Three different atoms in a one-dimensional trap

Atoms A, B and C of masses 1, 2 and 1 move on a continuous line, each in a harmonic trap with ħ = ω = 1. Pairs repel by gδ(x − x′), with g(AB) = 0.5, g(AC) = 5 and g(BC) = 5. E is the third level of even parity of the internal motion, without the centre of mass's ½.

Bounds are rounded outwards (lower ones down, upper ones up). Gaps come from the printed numbers.

In mass-scaled coordinates this is a plane oscillator, where a pair of reduced mass μ makes a δ line of strength γ = g√μ: 0.5√(2/3) = 0.40825 for AB, 5√(1/2) = 3.5355 for AC and 5√(2/3) = 4.0825 for BC. Each ordering fills a wedge of angle φ, with cos²φ = (2/3) × (1/2)/1² = 1/3 (54.736°) for BAC, cos²φ = (2/3) × (2/3)/2² = 1/9 (70.529°) for ABC and cos²φ = (1/2) × (2/3)/1² = 1/3 (54.736°) for ACB. Free levels are 1, 3, 3, 3, 5, 5, 5, 5, …, and hard cores on all three pairs give 1 + 180°/54.736° in ACB, so 3 ≤ E ≤ 4.289.

In the free states with (2, 0), (1, 1) and (0, 2) quanta along and across AB, √π V = 0.40825 × [[1, 0, 0], [0, 0, 0], [0, 0, 1/2]] + 3.5355 × [[1/3, 0, 1/3], [0, 2/3, 1/3], [1/3, 1/3, 1/2]] + 4.0825 × [[11/27, 4/27, 4/27], [4/27, 8/27, −10/27], [4/27, −10/27, 43/54]] ≈ [[3.250, 0.605, 1.783], [0.605, 3.567, −0.334], [1.783, −0.334, 5.223]], with eigenvalues 1.911, 3.855 and 6.274, so first order estimates 3 + 3.855/√π = 5.175, beyond even the hard-core value.

Weinstein weakens each line by letting it act on only n Hermite modes. With G their free resolvent, each negative eigenvalue of 1/γ + G(ε) is a level lifted above ε. Take ε = 3.31 and the mode exp(−x²/2), which leaves 2.81 for the motion across. On one line G = Γ(−1.155)/2Γ(−0.655) = −0.7908. Between lines √π G = Σⱼ C(2j, j) 4⁻ʲ cos²ʲφ/(2j + 1 − ε):
AB and AC: −1/2.31 − (1/6)/0.31 + (1/24)/1.69 + (5/432)/3.69 + (35/10368)/5.69 + …, so the whole series gives G = −0.5315
AB and BC: −1/2.31 − (1/18)/0.31 + (1/216)/1.69 + (5/11664)/3.69 + 4.17×10⁻⁵/5.69 + …, so G = −0.3437
AC and BC: −1/2.31 − (1/6)/0.31 + (1/24)/1.69 + (5/432)/3.69 + (35/10368)/5.69 + …, so G = −0.5315.
On AB, AC and BC, 1/γ + G = [[2.4495 − 0.7908, −0.5315, −0.3437], [−0.5315, 0.2828 − 0.7908, −0.5315], [−0.3437, −0.5315, 0.2449 − 0.7908]], with eigenvalues −1.19, −0.0053 and 1.80. Of four free levels under 3.31, two can stay, so E ≥ 3.31. At 3.36, [[1.795, −0.484, −0.324], [−0.484, −0.371, −0.484], [−0.324, −0.484, −0.409]] lifts one of four, too few.

Rayleigh–Ritz with polynomials in each wedge's polar coordinates gives upper bounds. Gaps are relative to the shift from 3, about 0.812.
n | trial functions | lower | upper | gap | time
1 | hard cores | 3.31 | 4.29 | 121% | 0.12 s
2 | 19 | 3.808 | 3.867 | 7.3% | 0.13 s
4 | 61 | 3.81200 | 3.81231 | 0.038% | 0.15 s
8 | 127 | 3.812220 | 3.812293 | 0.0090% | 0.24 s
16 | 271 | 3.812270 | 3.812292 | 0.0027% | 0.42 s
32 | 433 | 3.8122847 | 3.8122919 | 0.00089% | 0.63 s
So 3.8122847 ≤ E ≤ 3.8122919. Eight modes give 3.770 without AB (whose trial ⟨V⟩ is 0.038), 3.766 without AC (whose trial ⟨V⟩ is 0.091) and 3.662 without BC (whose trial ⟨V⟩ is 0.238).

The same methods enclose the other low levels of this symmetry.
level | free | bounds (lower at n = 8) | all cores hard
lowest | 1 | [2.4456, 2.4468] | 1 + 180°/70.529° ≈ 3.552 in ABC
second | 3 | [3.677566, 3.677594] | 1 + 180°/54.736° ≈ 4.289 in BAC
fourth | 3 | [4.3542, 4.3575] | 3 + 180°/70.529° ≈ 5.552 in ABC
fifth | 5 | [5.256527, 5.256531] | 1 + 360°/70.529° ≈ 6.104 in ABC
sixth | 5 | [5.633951, 5.634052] | 3 + 180°/54.736° ≈ 6.289 in BAC

Scaling all couplings:
g(AB), g(AC), g(BC) | lower at n = 16 | upper
0.05, 0.5, 0.5 | 3.1853225 | 3.1853228
0.25, 2.5, 2.5 | 3.565746 | 3.565757
1, 10, 10 | 4.0280564 | 4.0280622
5, 50, 50 | 4.2353068 | 4.2353072